A donor in a square quantum well in a strong magnetic field

A unit charge sits at the origin, and the electron is kept to 0 < z < 2 by hard walls, with no image forces. In effective atomic units the nonrelativistic electron has H = ½(p + A)² − 100 − 1/r, with A = 100(−y, x, 0), so B = 200, and the lowest Landau level is at 0. In the 3D continuum, enclose E, the second level with L_z = −2.

Bounds, including those on constants and percentages, are rounded outwards (lower ones down, upper ones up), as are the least and greatest depths. Gaps and percentages come from the printed numbers.

Since 1/r ≤ 1/z, one-dimensional hydrogen gives E ≥ −1/8. Binding is measured from the empty well's second level, ½π² ≈ 4.934802.

The Landau level n costs 200n. Let Vₙ(z) be the attraction's element between levels 0 and n. A unit charge at the origin has V₀ = 10·[(3 − 4ζ² + 4ζ⁴)g + 6ζ − 4ζ³]/8, with ζ = 10·|z| and g = √π exp(ζ²) erfc ζ. That peaks at (3/8)√(100π) ≤ 6.65, where (Vₙ/V₀)² = 1/12, 3/128 and 5/512 for n = 1, 2, 3, and falls as 1/|z| − 0.015/|z|³. On n ≥ 1, a computed matrix norm gives 1/r ≤ 0.53n√B, so the attraction and E use at most 0.53/√200 + 4.9349/200 ≤ 0.063 of those levels' cost. Completing the square on them puts E between the second levels of the 1D wells V₀ and
  W = V₀ + Y/0.937,  Y = Σ Vₙχₙ over all n ≥ 1.
Freezing z gives χₙ = Vₙ/(200n), and Schur's test allows the smoothed χₙ = (200n + ½p_z²)⁻¹Vₙ, taken on the whole line. The table's Y is summed from unrounded Vₙ.
z | axial attraction | V₀ | V₁ | V₂ | frozen Y | smoothed Y
0 | ∞ | 6.65 | 1.92 | 1.0 | 0.022 | 0.018
0.05 | 20.0 | 6.19 | 1.57 | 0.73 | 0.014 | 0.013
0.1 | 10.0 | 5.34 | 1.04 | 0.39 | 0.0059 | 0.0060
0.2 | 5.00 | 3.86 | 0.425 | 0.097 | 9.3e-4 | 0.0011
0.4 | 2.50 | 2.30 | 0.0985 | 0.0095 | 4.9e-5 | 5.6e-5
1 | 1.00 | 0.985 | 0.00817 | 1.6e-4 | 3.3e-7 | 3.4e-7

The nodes of u″ = −q²u, q² = 2(depth + ε), count the levels below ε. Take ε = 3.4 with the frozen W's greatest depth in each step, and ε = 3.65 with V₀'s least. Start from u(0) = 0, and carry q and u′/u unrounded.
z | greatest | q | final u′/u | least | q | final u′/u
0 to 0.13 | 6.68 | 4.49 | 6.80 | 4.83 | 4.12 | 6.94
0.13 to 0.19 | 4.85 | 4.06 | 4.09 | 3.97 | 3.90 | 4.22
0.19 to 0.23 | 3.99 | 3.84 | 3.00 | 3.52 | 3.79 | 3.11
0.23 to 0.29 | 3.53 | 3.72 | 1.82 | 2.97 | 3.64 | 1.94
0.29 to 0.34 | 2.99 | 3.57 | 1.07 | 2.63 | 3.54 | 1.19
0.34 to 0.39 | 2.64 | 3.48 | 0.440 | 2.34 | 3.46 | 0.549
0.39 to 0.44 | 2.36 | 3.39 | −0.138 | 2.11 | 3.39 | −0.0318
0.44 to 0.51 | 2.13 | 3.33 | −0.936 | 1.85 | 3.32 | −0.818
0.51 to 0.59 | 1.87 | 3.25 | −1.95 | 1.62 | 3.25 | −1.80
0.59 to 0.7 | 1.63 | 3.17 | −3.99 | 1.38 | 3.17 | −3.72
0.7 to 1 | 1.39 | 3.10 | 11.2 (after a node) | 0.985 | 3.04 | 13.1 (after a node)
1 to 1.3 | 0.989 | 2.96 | 1.34 | 0.761 | 2.97 | 1.46
1.3 to 1.4 | 0.764 | 2.89 | 0.422 | 0.706 | 2.95 | 0.490
1.4 to 1.6 | 0.71 | 2.87 | −1.31 | 0.62 | 2.92 | −1.30
1.6 to 2 | 0.623 | 2.84 | −601 | 0.498 | 2.88 | 561 (after a node)
With 1 and 2 nodes, 3.4 ≤ E ≤ 3.65.

With fine steps, and χ₁ to χ_N smoothed and used in the trial f(z)(|0⟩ + Σχₙ|n⟩):
N | lower | upper | gap/binding | seconds
0 | 3.53133 | 3.53159 | 0.019% | 0.09
1 | 3.53132 | 3.53149 | 0.012% | 0.09
3 | 3.53132 | 3.53148 | 0.011% | 0.1
10 | 3.53132 | 3.53148 | 0.011% | 0.1
Relative gaps use the electron's binding energy at the best upper bound, 1.403322. The adiabatic approximation, which keeps V₀ alone, has its level between 3.53149 and 3.53159. So the fine steps account for a gap of at most 0.0072%, and that approximation misses between 0.00071% and 0.019% of the binding. The binding energy is overstated 3.6 times by 1/r ≤ 1/z.

The adiabatic state has ⟨V₀⟩ ≈ 1.40, ⟨z⟩ ≈ 1.0 and √⟨z²⟩ ≈ 1.15 (uncertified), and rms distance from the axis √(6/200) ≈ 0.173.

Varying the lower wall's z at fixed width:
lower wall's z | lower | upper
0 | 3.53132 | 3.53148
−0.25 | 2.71669 | 2.71697
−0.5 | 2.40523 | 2.40550
−0.75 | 2.60144 | 2.60170
−1 | 2.77025 | 2.77051